An acceptor in a cubic valence band

The Luttinger parameters are γ₁ = 1, γ₂ = 0.2 and γ₃ = 0.35. With spin-3/2 matrices J, in effective atomic units, H = 0.75p² − 0.2Σ_a p_a²J_a² − 0.35Σ_(a<b) p_ap_b(J_aJ_b + J_bJ_a) − 1/r. Enclose E, the lowest level with F_z = L_z + J_z ≡ 3/2 mod 4 and even parity, in the 3D continuum.

Bounds, including intermediate ones, are rounded outwards (lower ones down, upper ones up); even an exact value may get a small safety margin. Gaps and percentages come from the printed numbers.

The bands' inverse masses are 0.6 and 1.4 along [001], and 0.3 and 1.7 along [111]. The kinetic energy is ½p·Gp for a 12×12 matrix G, whose symmetric choice has eigenvalues −0.1850 (×4), 1.135 (×4), 1.65 (×2) and 2.45 (×2). The momenta commute, so 0.05iε_abc J_c + 0.2iε_abc J_c³ can be added to G_ab for free, which makes them 0.3 (×8), 1.2 (×2) and 3.6 (×2).

The kinetic energy is at least 0.1495p², and the sector's lowest Coulomb level has n = 1, so E ≥ −1/(2·0.299·1²) ≥ −1.6723. From above, the trial function e^(−λr) with nℓ, m, spin = 1s, 0, 3/2 has ⟨H⟩ = 0.5λ² − λ, and λ = 1 gives E ≤ −0.5.

To prove E ≥ ε, show that H − ε has no negative eigenvalue. For a share t of the kinetic energy, write H − ε = [t(p² + λ²)/2 − 1/r] + W. The bracket is diagonal in the Sturmians, which are Coulomb functions with the common exponent λ and ⟨1/r⟩ = 1. Its entries are tλn − 1, with n = radial nodes + ℓ + 1, so only the first few are negative. W is a sum of squares ‖Xψ‖². Projecting each Xψ on a few Sturmians can only lower it, and leaves a finite matrix (Bazley–Fox).

Take t = 0.29, λ = 2.55 and ε = −0.9429, so that W = ½p·(G − 0.29)p + 0.0000375. Drop the last term, which is positive. Let c₁ to c₈ be ψ's coefficients on (nℓ, m, spin) = (1s, 0, 3/2), (2s, 0, 3/2), (3s, 0, 3/2), (3d, 2, −1/2), (3d, 1, 1/2), (3d, 0, 3/2), (3d, −1, −3/2), (3d, −2, −1/2). The bracket is nonnegative on all others, and on these it gives
  −0.2605c₁² + 0.479c₂² + 1.2185c₃² + 1.2185c₄² + 1.2185c₅² + 1.2185c₆² + 1.2185c₇² + 1.2185c₈².
Projected on n ≤ 2, the term in p·(G − t)p adds
  0.6789(c₁ − (√3/3)c₃ + 0.8945c₄ − 1.138c₅ + (40√6/213)c₆ − (10√3/71)c₈)²
  + 0.1708(c₄ − 0.05783c₅ + 1.268c₆ + 0.8675c₈)²
  + 0.1204(c₅ + 1.185c₆ − 1.376c₇ − 1.495c₈)²
  + 0.06301(c₆ − 0.6018c₇ − 0.5321c₈)²
  + 0.04891(c₇ + 1.297c₈)²
  + 0.04836(c₈)².
The sum has the diagonal 0.418, 0.479, 1.44, 1.93, 2.22, 1.87, 1.52, 1.81. Eliminating c₈ down to c₁ gives the pivots 1.81, 1.46, 1.83, 2.17, 1.61, 1.32, 0.479, 0.023. With no negative pivots, E ≥ −0.9429.

Now every square is projected on n ≤ N + 1 and ℓ ≤ max ℓ + 1. The upper bound is Rayleigh–Ritz's on n ≤ N, with its own λ, and both are checked in interval arithmetic.
N | max ℓ | functions | λ | t | lower | upper | gap/binding | seconds, given λ
1 | 0 | 1 | 2.5 | 0.29 | −0.91 | −0.50 | 0.54 | 0.1
2 | 1 | 2 | 2.4 | 0.29 | −0.90 | −0.50 | 0.53 | 0.1
3 | 2 | 8 | 2.4 | 0.27 | −0.797 | −0.733 | 0.084 | 0.1
5 | 4 | 29 | 2.4 | 0.26 | −0.773 | −0.7542 | 0.025 | 0.2
7 | 5 | 59 | 2.4 | 0.26 | −0.7655 | −0.7569 | 0.011 | 0.2
10 | 6 | 156 | 4 | 0.095 | −0.7617 | −0.75914 | 0.0034 | 0.2
14 | 7 | 268 | 4 | 0.095 | −0.76031 | −0.75945 | 0.0011 | 0.5
20 | 8 | 640 | 6 | 0.042 | −0.75978 | −0.75955 | 3.0e-4 | 3
The binding energy obeys 0.75955 ≤ −E ≤ 0.75978, and relative gaps use its lower end. The earlier lower bounds fall short of the best upper one by 120% (G's least eigenvalue) and 24% (the worked projection).

Keeping only the lowest angular momenta, at N = 14 and the same λ, with t searched afresh:
max ℓ | its weight in ψ at N = 20 (uncertified) | lower | upper
0 | 0.8299 | −0.97 | −0.49
2 | 0.1659 | −0.771 | −0.749
4 | 0.0038 | −0.7611 | −0.7578

The best Ritz function's moments (uncertified), with the first trial's in brackets, are ⟨1/r⟩ ≈ 1.52 (1.00), ⟨r⟩ ≈ 1.05 (1.50), ⟨p²⟩ ≈ 3.22 (1.00), ⟨J_z⟩ ≈ 1.29 (1.50) and ⟨J_z²⟩ ≈ 1.94 (2.25).

Other levels, bounded the same way:
sector | level | lower | upper | level − E ≥ | ≤
F_z ≡ 1/2 mod 4, even | 1 | −0.76005 | −0.75948 | −0.00050 | 0.00030
F_z ≡ 3/2 mod 4, odd | 1 | −0.29608 | −0.29603 | 0.46347 | 0.46375
F_z ≡ 1/2 mod 4, odd | 1 | −0.29608 | −0.29603 | 0.46347 | 0.46375

Varying a factor on γ₂ and γ₃:
factor | binding at least | at most
0.3 | 0.51497 | 0.51517
0.6 | 0.56690 | 0.56715
0.9 | 0.68776 | 0.68825
1 | 0.75955 | 0.75978